Overlapping pair projectors on a square

Each site has d states, and Pᵢⱼ projects two sites on the pair state (i,j) = Σₖ|kk⟩/√d. Enclose the lowest eigenvalue E₀ of
  (a) H = −P₁₂ − P₁₄ − P₂₃ − P₃₄, with d = 4
  (b) H = −P₁₂ − P₁₄ − P₂₃ − P₃₄, with d = 3
  (c) H = −P₁₂ − P₁₄ − 2P₂₃ − 2P₃₄, with d = 3
  (d) H = −2P₁₂ − 3P₁₄ − 3P₂₃ − 2P₃₄, with d = 4

Bounds, including intermediate ones, are rounded outwards (lower ones down, upper ones up). Percentages come from the rounded numbers as printed.

(a) Giving each term its own lowest eigenvalue, E₀ ≥ −4. Two projectors that share a site obey PP′P = P/d², so their ranges overlap by 1/d. Divide each bond's coupling into weights w for its two ends. Around one site, Σ wP is then at most the top eigenvalue of the Gram matrix with diagonal w and other entries √(ww′)/d. That matrix is diagonal plus rank one, so a number λ, no less than any w, is at least that eigenvalue if Σ w/(dλ − (d − 1)w) ≤ 1. Split −H into the left sides of
  (1/2)P₁₂ + (1/2)P₁₄ ≤ 0.625, as 0.5/1 + 0.5/1 = 1
  (1/2)P₁₂ + (1/2)P₂₃ ≤ 0.625, as 0.5/1 + 0.5/1 = 1
  (1/2)P₂₃ + (1/2)P₃₄ ≤ 0.625, as 0.5/1 + 0.5/1 = 1
  (1/2)P₁₄ + (1/2)P₃₄ ≤ 0.625, as 0.5/1 + 0.5/1 = 1
So E₀ ≥ −5/2 = −2.5.

For an upper bound, take a + b with a = (1,2)(3,4), b = (1,4)(2,3). Two such products, drawn together, form loops, and overlap by d^(loops − pairs). Pᵢⱼ multiplies that by 1 if i and j are an odd number of steps apart on a loop, by 1/d if an even number, and by 1/d² if on different loops. So
  ⟨a|H|a⟩ = −(2 + 2/16) = −17/8
  ⟨a|b⟩ = 1/4, ⟨a|H|b⟩ = −(1/4)(4) = −1
  ⟨b|H|b⟩ = −(2 + 2/16) = −17/8
and ⟨H⟩ = [−17/8 + 2·(−1) − 17/8]/[1 + 2·(1/4) + 1] = −5/2 = −2.5. The bounds meet, so E₀ = −5/2 = −2.5.

(b) Term by term, E₀ ≥ −4. Split −H into the left sides of
  (1/2)P₁₂ + (1/2)P₁₄ ≤ 2/3, as 0.5/1 + 0.5/1 = 1
  (1/2)P₁₂ + (1/2)P₂₃ ≤ 2/3, as 0.5/1 + 0.5/1 = 1
  (1/2)P₂₃ + (1/2)P₃₄ ≤ 2/3, as 0.5/1 + 0.5/1 = 1
  (1/2)P₁₄ + (1/2)P₃₄ ≤ 2/3, as 0.5/1 + 0.5/1 = 1
So E₀ ≥ −8/3 ≥ −2.6667.

For an upper bound, take a + b with a = (1,2)(3,4), b = (1,4)(2,3). So
  ⟨a|H|a⟩ = −(2 + 2/9) = −20/9
  ⟨a|b⟩ = 1/3, ⟨a|H|b⟩ = −(1/3)(4) = −4/3
  ⟨b|H|b⟩ = −(2 + 2/9) = −20/9
and ⟨H⟩ = [−20/9 + 2·(−4/3) − 20/9]/[1 + 2·(1/3) + 1] = −8/3 ≤ −2.6666. The bounds meet, so E₀ = −8/3 ≈ −2.6667.

(c) Term by term, E₀ ≥ −6. Split −H into the left sides of
  P₁₂ + P₂₃ ≤ 4/3, as 1/2 + 1/2 = 1
  P₂₃ + P₃₄ ≤ 4/3, as 1/2 + 1/2 = 1
  P₁₄ + P₃₄ ≤ 4/3, as 1/2 + 1/2 = 1
So E₀ ≥ −4.

For an upper bound, take a + b with a = (1,2)(3,4), b = (1,4)(2,3). So
  ⟨a|H|a⟩ = −(3 + 3/9) = −10/3
  ⟨a|b⟩ = 1/3, ⟨a|H|b⟩ = −(1/3)(6) = −2
  ⟨b|H|b⟩ = −(3 + 3/9) = −10/3
and ⟨H⟩ = [−10/3 + 2·(−2) − 10/3]/[1 + 2·(1/3) + 1] = −4. The bounds meet, so E₀ = −4.

(d) Term by term, E₀ ≥ −10. Split −H into the left sides of
  P₁₂ + (3/2)P₁₄ ≤ 1.65, as 1/3.6 + 1.5/2.1 ≤ 0.9921
  P₁₂ + (3/2)P₂₃ ≤ 1.65, as 1/3.6 + 1.5/2.1 ≤ 0.9921
  (3/2)P₂₃ + P₃₄ ≤ 1.65, as 1.5/2.1 + 1/3.6 ≤ 0.9921
  (3/2)P₁₄ + P₃₄ ≤ 1.65, as 1.5/2.1 + 1/3.6 ≤ 0.9921
So E₀ ≥ −33/5 = −6.6.

For an upper bound, take 3a + b with a = (1,4)(2,3), b = (1,2)(3,4). So
  ⟨a|H|a⟩ = −(6 + 4/16) = −25/4
  ⟨a|b⟩ = 1/4, ⟨a|H|b⟩ = −(1/4)(10) = −5/2
  ⟨b|H|b⟩ = −(4 + 6/16) = −35/8
and ⟨H⟩ = [9·(−25/4) + 6·(−5/2) − 35/8]/[9 + 6·(1/4) + 1] = −605/92 ≤ −6.5760.

Hence −6.6 ≤ E₀ ≤ −6.5760, a gap of 0.40% of the trial energy's depth below the spectrum's mean (at −5/8). Numerically (uncertified) E₀ ≈ −6.5811, so the lower bound has 79% of the slack.